Free energy of the Potts lattice gas on the square lattice with second neighbours

The infinite square lattice with second neighbours has a site at each integer (x,y). Sites that differ by (1,0) or (0,1) share a bond of type 1, and those that differ by (1,−1) or (1,1) share a bond of type 2. Each site is empty (0, with n = 0) or holds a particle a, b or c (n = 1). sᵢⱼ is 1 for two particles of the same species and otherwise 0. The Boltzmann weight has a factor 2^sᵢⱼ for each bond of type 1, (2/3)^sᵢⱼ for each bond of type 2 and (1/3)^nᵢ for each site. Bound κ = lim Z^(1/N), where Z sums these weights on a rectangle of N sites with free boundaries. The free energy per site is −kT ln κ.

Bounds are rounded outwards (lower ones down, upper ones up). Gaps and percentages come from the printed numbers.

Let λₙ and μₙ be the growth factors of Z per row on an open strip and on a cylinder, with rows of n sites. Building Z column by column instead uses a matrix S that is symmetric, because the weights are mirror symmetric. Rayleigh's principle for S, with half of a strip as trial vector, gives κ^(n−m) ≥ λₙ/λₘ for odd m < n, and tr Sⁿ gives κⁿ ≤ μₙ for even n (Calkin–Wilf).

Each growth factor is the top eigenvalue of a transfer matrix T. Rows equivalent under spatial symmetry, exchanging b with c or exchanging a with b form one class. Entry (i, j) sums the weights of all rows of class j that can follow one of class i.

Strip of 1, on 0, a: 3T = [3 3; 3 4], so λ₁ = (7 + √37)/6 ≈ 2.1805.
Strip of 2, on 00, 0a, aa, ab: 81T = [81 162 54 54; 81 180 60 66; 81 180 68 66; 81 198 66 88] maps (45, 50, 51, 56) to (17523, 19401, 19809, 21839), so 19401/50 ≤ 81λ₂ ≤ 21839/56. Numerically, λ₂ ≈ 4.7990.
Cylinder of 2, joined both ways round, on 00, 0a, aa, ab: 729T = [729 1458 972 486; 729 1566 936 558; 729 1404 904 450; 729 1674 900 736] maps (25, 26, 24, 28) to (93069, 97029, 89025, 103957), so 89025/24 ≤ 729μ₂ ≤ 97029/26. Numerically, μ₂ ≈ 5.1054.

Each eigenvalue lies between a Rayleigh quotient and the largest ratio (Tv)ᵢ/vᵢ of a positive vector (Collatz–Wielandt), and what follows uses those enclosures unrounded, or the exact values. The table takes the best m, and gives the least gap so far in ln κ over the estimated entropy, Δ ≈ 1.28 per site. The time at n = 5 includes finding μ₅.
n | m | κ ≥ | κ ≤ | gap/Δ | time
2 | 1 | 2.2009 | 2.2596 | 2.1% | <0.01 s
3 | 1 | 2.2016 | – | 2.0% | <0.01 s
4 | 3 | 2.2024 | 2.2035 | 0.039% | <0.01 s
5 | 3 | 2.2024 | – | 0.039% | 0.02 s
6 | 5 | 2.202436 | 2.202467 | 0.0011% | 0.07 s
7 | 5 | 2.202436 | – | 0.0011% | 0.09 s
8 | 7 | 2.2024366 | 2.2024378 | 4.3×10⁻⁵% | 2 s
9 | 7 | 2.2024366 | – | 4.3×10⁻⁵% | 2 s

Altogether 2.2024366 ≤ κ ≤ 2.2024378, so 0.78956429 ≤ ln κ ≤ 0.78956484. Averaging each interaction independently, like Pauling, gives κ ≈ 2 × (13/12)² × 1225/1296 = 2.2186, whose logarithm lies 0.57% of Δ above the upper bound.